Local energies of the spin-3/2 Ising J₁–J₂ chain with a field along x

Each site n ∈ ℤ has a spin Sₙ of length 3/2 (ħ = 1), and

H = Σₙ [SᶻₙSᶻₙ₊₁ + 1.5 SᶻₙSᶻₙ₊₂ − 2.25 Sˣₙ].

Bound the ground-state energy per site, e, by Barta's inequality with Jastrow functions.

Bounds are rounded outwards (lower ones down, upper ones and ⟨H⟩ up), but a fraction's decimal after ≈ is rounded to the nearest. Gaps come from the printed bounds.

No off-diagonal element in the z basis is positive. The ground state is then nonnegative, so for any ψ > 0, e is an average of the local energy Hψ/ψ per site over configurations, and at least its minimum. For spins of length s and z component m, put ψ = φ Π √binomial(2s, s + m). A step from m to m ± 1 then contributes s ∓ m in place of a square root. Single and double arrows are m = ±½ and ±3/2.

For φ = 1 the local energy is 2.25 on the repeated pattern ⇑, −2.75 on ↑, −0.75 on ⇑↑, −2.25 on ⇑↓, −5.25 on ⇑⇑⇓, −53/12 on ⇑↓↓ and −6.75 on ⇑⇑⇓⇓, and a search of all patterns finds nothing lower than −6.75.

For φ = Πₙ u^((Sᶻₙ)²), lowering Sᶻₙ multiplies φ by u^(−2Sᶻₙ + 1) (with the values before the move).

pattern | local energy | at u = 7/5
⇑ | 5.625 − 3.375u⁻² | 3.9031
↑ | −1.625 − 1.125u² | −3.8300
⇑↑ | 1.5 − 1.6875u⁻² − 0.5625u² | −0.4635
⇑↓ | −1.6875u⁻² − 0.5625u² | −1.9635
↑↑↓ | −59/24 − 1.125u² | −4.6633
⇑⇑⇓⇓ | −3.375 − 3.375u⁻² | −5.0969
↑↑↓↓ | −2.625 − 1.125u² | −4.8300

Each piece of the local energy depends on at most three consecutive spins, so a configuration is a path through overlapping words, and the lowest is a cycle. The table shows a few, including the lowest from a search of them all, the pattern ⇑⇑⇓⇓, so e ≥ −999/196 ≈ −5.0969.

For φ = Πₙ u^((Sᶻₙ)²) v^(2 SᶻₙSᶻₙ₊₁) w^(2 SᶻₙSᶻₙ₊₂), lowering Sᶻₙ multiplies φ by u^(−2Sᶻₙ + 1) v^(−2Sᶻₙ₋₁ − 2Sᶻₙ₊₁) w^(−2Sᶻₙ₋₂ − 2Sᶻₙ₊₂).

pattern | local energy | at u = 7/6, v = 15/16, w = 13/15
⇑ | 5.625 − 3.375u⁻²v⁻⁶w⁻⁶ | −2.9937
↑ | 0.625 − 2.25v⁻²w⁻² − 1.125u²v²w² | −3.7941
⇑↑ | 2.625 − 1.6875u⁻²v⁻²w⁻⁶ − 1.125v⁻⁶w⁻² − 0.5625u²v⁶w² | −3.3004
⇑↓ | 1.125 − 1.6875u⁻²v²w⁻⁶ − 1.125v⁶w⁻² − 0.5625u²v⁻⁶w² | −3.3104
⇑⇑⇓⇓ | −3.375 − 3.375u⁻²w⁶ | −4.42573
⇑⇓↓↑ | −1.375 − 1.6875u⁻²v²w² − 1.125v⁻²w⁶ − 0.5625u²v²w⁻⁶ | −4.3238
↑↑⇓⇓ | −0.875 − 1.6875u⁻²v⁻²w² − 1.125v²w⁶ − 0.5625u²v⁻²w⁻⁶ | −4.4092

With words of five spins, the search finds no cycle below the pattern ⇑⇑⇓⇓, so e ≥ −4.4258.

A matrix-product state of bond dimension 32 gives e ≤ −4.234. Each row below optimizes one factor for every product of z components of its type and of even degree. The factors printed above were simplified, so a row of the same type can do better. A gap is the distance to −4.234 as a fraction of |e| ≈ 4.234.

products | factors | e ≥ | gap | some lowest patterns | ⟨H⟩ in ψ | time
one site | 1 | −4.985 | 18% | ⇑⇑⇓⇓, ↑↑↓↓ | −2.825 | 0.01 s
pairs, distance ≤ 1 | 2 | −4.985 | 18% | ⇑⇑⇓⇓, ↑↑↓↓ | −2.825 | 0.01 s
pairs, distance ≤ 2 | 3 | −4.392 | 3.7% | ⇑⇑⇓⇓, ⇑⇓↓↑, ↑↑⇓⇓ | −3.977 | 0.03 s
pairs, distance ≤ 3 | 4 | −4.390 | 3.7% | ⇑⇑⇓⇓, ⇑⇓↓↑, ↑↑⇓⇓ | not computed | 0.1 s
degree ≤ 4, distance ≤ 2 | 12 | −4.348 | 2.7% | ⇑, ⇑⇓, ⇑⇑↓↓ | −4.043 | 0.4 s
degree ≤ 4, distance ≤ 3 | 23 | −4.330 | 2.3% | ⇑⇑↓⇓, ⇑⇑⇓⇓, ⇑↑⇓⇓ | not computed | 4 s

So local energies and that state give −4.330 ≤ e ≤ −4.234. The lower bound comes from the optimized factors of the row “degree ≤ 4, distance ≤ 3”, by a separate certificate that is not printed. For comparison, locally translation-invariant density matrices on three spins give e ≥ −4.334 (0.04 s).